Checking a proposed bound for nine Pauli strings on three qubits

Each site has a spin ½ with Pauli matrices X, Y, Z, and a string is a product of these. A bound on the lowest eigenvalue E₀ is claimed by adding the numbered lines. Is the proof sound, and is the claim true?
  (a) H = Z₁ − 2Z₁X₂ − 3X₁Z₂ − Y₁Z₂ − 3X₁X₃ − 3Y₁Z₃ + 2X₁Z₂X₃ − 2Z₁X₂Z₃ − Y₁Y₂Z₃
    (1) −3X₁Z₂ − 2Z₁X₂Z₃ − Y₁Y₂Z₃ ≥ −4, as the strings commute, and their product keeps the three terms from all being negative
    (2) Z₁ − Y₁Z₂ − 3X₁X₃ ≥ −√11, as these anticommute
    (3) −2Z₁X₂ − 3Y₁Z₃ ≥ −√13, as these anticommute
    (4) 2X₁Z₂X₃ ≥ −2
    Claim: E₀ ≥ −6 − √11 − √13
  (b) H = −Z₁ − 2Z₁X₂ − 3X₁Z₂ − 2Y₁Z₂ − 2X₁X₃ + Y₁Z₃ − 3X₁Z₂X₃ − 2Z₁X₂Z₃ + 2Y₁Y₂Z₃
    (1) −3X₁Z₂ − 2Z₁X₂Z₃ + 2Y₁Y₂Z₃ ≥ −3, as one term is frustrated
    (2) −Z₁ − 2Y₁Z₂ − 3X₁Z₂X₃ ≥ −√14, as these anticommute
    (3) −2Z₁X₂ − 2X₁X₃ ≥ −2√2, as these anticommute
    (4) Y₁Z₃ ≥ −1
    Claim: E₀ ≥ −4 − 2√2 − √14
  (c) H = Z₁ − 2Z₁X₂ + X₁Z₂ + Y₁Z₂ + 2X₁X₃ − 2Y₁Z₃ − 3X₁Z₂X₃ − 2Z₁X₂Z₃ + 3Y₁Y₂Z₃
    (1) Z₁ + Y₁Z₂ − 3X₁Z₂X₃ + 3Y₁Y₂Z₃ ≥ −2√5, as these anticommute
    (2) −2Z₁X₂ + 2X₁X₃ ≥ −2√2, as these anticommute
    (3) X₁Z₂ − 2Y₁Z₃ − 2Z₁X₂Z₃ ≥ −3, as these anticommute
    Claim: E₀ ≥ −3 − 2√2 − 2√5

Proved bounds are rounded outwards (lower ones down, upper ones up). Percentages come from the rounded numbers as printed.

(a) Line by line:
(1) (−X₁Z₂)(−Z₁X₂Z₃) = Y₁Y₂Z₃, so when the first two terms are negative the third is negative too. The least value is −6, not −4.
(2) (Z₁ − Y₁Z₂ − 3X₁X₃)² = 11, so the minimum is −√11.
(3) (−2Z₁X₂ − 3Y₁Z₃)² = 13, so the minimum is −√13.
(4) (2X₁Z₂X₃)² = 4, so the minimum is −2.
The left sides add up to H. With line (1) corrected, the argument proves only E₀ ≥ −6 − √11 − √13 − 2 = −8 − √11 − √13 ≥ −14.9222, against the claimed −6 − √11 − √13 ≈ −12.9222.

For an upper bound, take the state (unnormalized, with Z = 1 on ↑):
  4|↑↑↑⟩ + (1 + i)|↑↑↓⟩ + (5 + 2i)|↑↓↑⟩ + (−4 + i)|↑↓↓⟩ + (4 + 2i)|↓↑↑⟩ + |↓↑↓⟩ − 6|↓↓↑⟩ + (4 + 3i)|↓↓↓⟩ on sites 1, 2 and 3, with ⟨Z₁⟩ = −9/73, ⟨X₁Z₂⟩ = ⟨X₁X₃⟩ = 60/73, ⟨Y₁Z₂⟩ = 11/73, ⟨Y₁Z₃⟩ = ⟨Z₁X₂⟩ = 37/73, ⟨X₁Z₂X₃⟩ = −40/73, ⟨Y₁Y₂Z₃⟩ = 59/73, ⟨Z₁X₂Z₃⟩ = 51/73
This gives ⟨H⟩ = −9/73 − 2·(37/73) − 3·(60/73) − 11/73 − 3·(60/73) − 3·(37/73) + 2·(−40/73) − 2·(51/73) − 59/73 = −806/73 ≤ −11.0410. That does not contradict the claim.

On any set of mutually anticommuting strings P, Σ⟨P⟩² ≤ 1, because the operator Σ⟨P⟩P has the mean Σ⟨P⟩² and squares to that same number. These inequalities can be added with weights. The weighted sets
  6 × {Z₁X₂, X₁X₃}
  6 × {Z₁, X₁Z₂, Y₁Z₃}
  2 × {X₁Z₂X₃, Z₁X₂Z₃}
  2 × {Y₁Z₃, Z₁X₂Z₃}
  3 × {Z₁, Y₁Z₂, X₁Z₂X₃, Y₁Y₂Z₃}
add up to 9⟨Z₁⟩² + 6⟨Z₁X₂⟩² + 6⟨X₁Z₂⟩² + 3⟨Y₁Z₂⟩² + 6⟨X₁X₃⟩² + 8⟨Y₁Z₃⟩² + 5⟨X₁Z₂X₃⟩² + 4⟨Z₁X₂Z₃⟩² + 3⟨Y₁Y₂Z₃⟩² ≤ 19. By Cauchy–Schwarz, with each squared coupling divided by its coefficient in that sum,
  ⟨H⟩² ≤ 19·(1/9 + 4/6 + 9/6 + 1/3 + 9/6 + 9/8 + 4/5 + 4/4 + 1/3) = 50407/360,
so E₀ ≥ −11.8330. The claim is true, though its proof was not sound.

Hence −11.8330 ≤ E₀ ≤ −11.0410, a gap of 7.2% of the trial energy's depth below the spectrum's mean (at 0). Numerically (uncertified) E₀ ≈ −11.1287, so the lower bound has 89% of the slack.

(b) Line by line:
(1) (−X₁Z₂)(−Z₁X₂Z₃) = Y₁Y₂Z₃, so when the first two terms are negative the third is positive. The cheapest term to give up leaves −3.
(2) (−Z₁ − 2Y₁Z₂ − 3X₁Z₂X₃)² = 14, so the minimum is −√14.
(3) (−2Z₁X₂ − 2X₁X₃)² = 8, so the minimum is −2√2.
(4) (Y₁Z₃)² = 1, so the minimum is −1.
The left sides add up to H. So the proof is sound, and E₀ ≥ −4 − 2√2 − √14 ≥ −10.5701.

For an upper bound, take the state:
  6|↑↑↑⟩ + (6 − i)|↑↑↓⟩ + 3|↑↓↑⟩ + 2|↑↓↓⟩ + 5|↓↑↑⟩ + (5 + i)|↓↑↓⟩ + (−2 − i)|↓↓↑⟩ − 2|↓↓↓⟩ on sites 1, 2 and 3, with ⟨Z₁⟩ = 13/73, ⟨X₁Z₂⟩ = 69/73, ⟨X₁X₃⟩ = ⟨Z₁X₂⟩ = 50/73, ⟨Y₁Z₂⟩ = 14/73, ⟨Y₁Z₃⟩ = −14/73, ⟨X₁Z₂X₃⟩ = 70/73, ⟨Y₁Y₂Z₃⟩ = 5/73, ⟨Z₁X₂Z₃⟩ = 6/73
This gives ⟨H⟩ = −13/73 − 2·(50/73) − 3·(69/73) − 2·(14/73) − 2·(50/73) − 14/73 − 3·(70/73) − 2·(6/73) + 2·(5/73) = −674/73 ≤ −9.2328.

Hence −10.5701 ≤ E₀ ≤ −9.2328, a gap of 14% of the trial energy's depth below the spectrum's mean (at 0). Numerically E₀ ≈ −9.2971, so the lower bound has 95% of the slack.

(c) Line by line:
(1) (Z₁ + Y₁Z₂ − 3X₁Z₂X₃ + 3Y₁Y₂Z₃)² = 20, so the minimum is −2√5.
(2) (−2Z₁X₂ + 2X₁X₃)² = 8, so the minimum is −2√2.
(3) X₁Z₂ and Z₁X₂Z₃ commute, and leave the cross term 2(X₁Z₂)(−2Z₁X₂Z₃) = −4Y₁Y₂Z₃. The square is 9 − 4Y₁Y₂Z₃, so the minimum is −√13, not −3.
The left sides add up to H. With line (3) corrected, the argument proves only E₀ ≥ −2√5 − 2√2 − √13 = −2√2 − 2√5 − √13 ≥ −10.9062, against the claimed −3 − 2√2 − 2√5 ≈ −10.3006.

For an upper bound, take the state:
  (4 − i)|↑↑↑⟩ + (1 − i)|↑↑↓⟩ + (5 − 4i)|↑↓↑⟩ − 4|↑↓↓⟩ + (−5 + 2i)|↓↑↑⟩ − |↓↑↓⟩ + 7|↓↓↑⟩ + (−3 + 3i)|↓↓↓⟩ on sites 1, 2 and 3, with ⟨Z₁⟩ = −21/173, ⟨X₁Z₂⟩ = −140/173, ⟨X₁X₃⟩ = −132/173, ⟨Y₁Z₂⟩ = −28/173, ⟨Y₁Z₃⟩ = ⟨X₁Z₂X₃⟩ = 88/173, ⟨Z₁X₂⟩ = 104/173, ⟨Y₁Y₂Z₃⟩ = −142/173, ⟨Z₁X₂Z₃⟩ = 132/173
This gives ⟨H⟩ = −21/173 − 2·(104/173) − 140/173 − 28/173 + 2·(−132/173) − 2·(88/173) − 3·(88/173) − 2·(132/173) + 3·(−142/173) = −1791/173 ≤ −10.3526. That is below the claimed bound, so the claim is false.

Hence −10.9062 ≤ E₀ ≤ −10.3526, a gap of 5.3% of the trial energy's depth below the spectrum's mean (at 0). Numerically E₀ ≈ −10.4001, so the lower bound has 91% of the slack.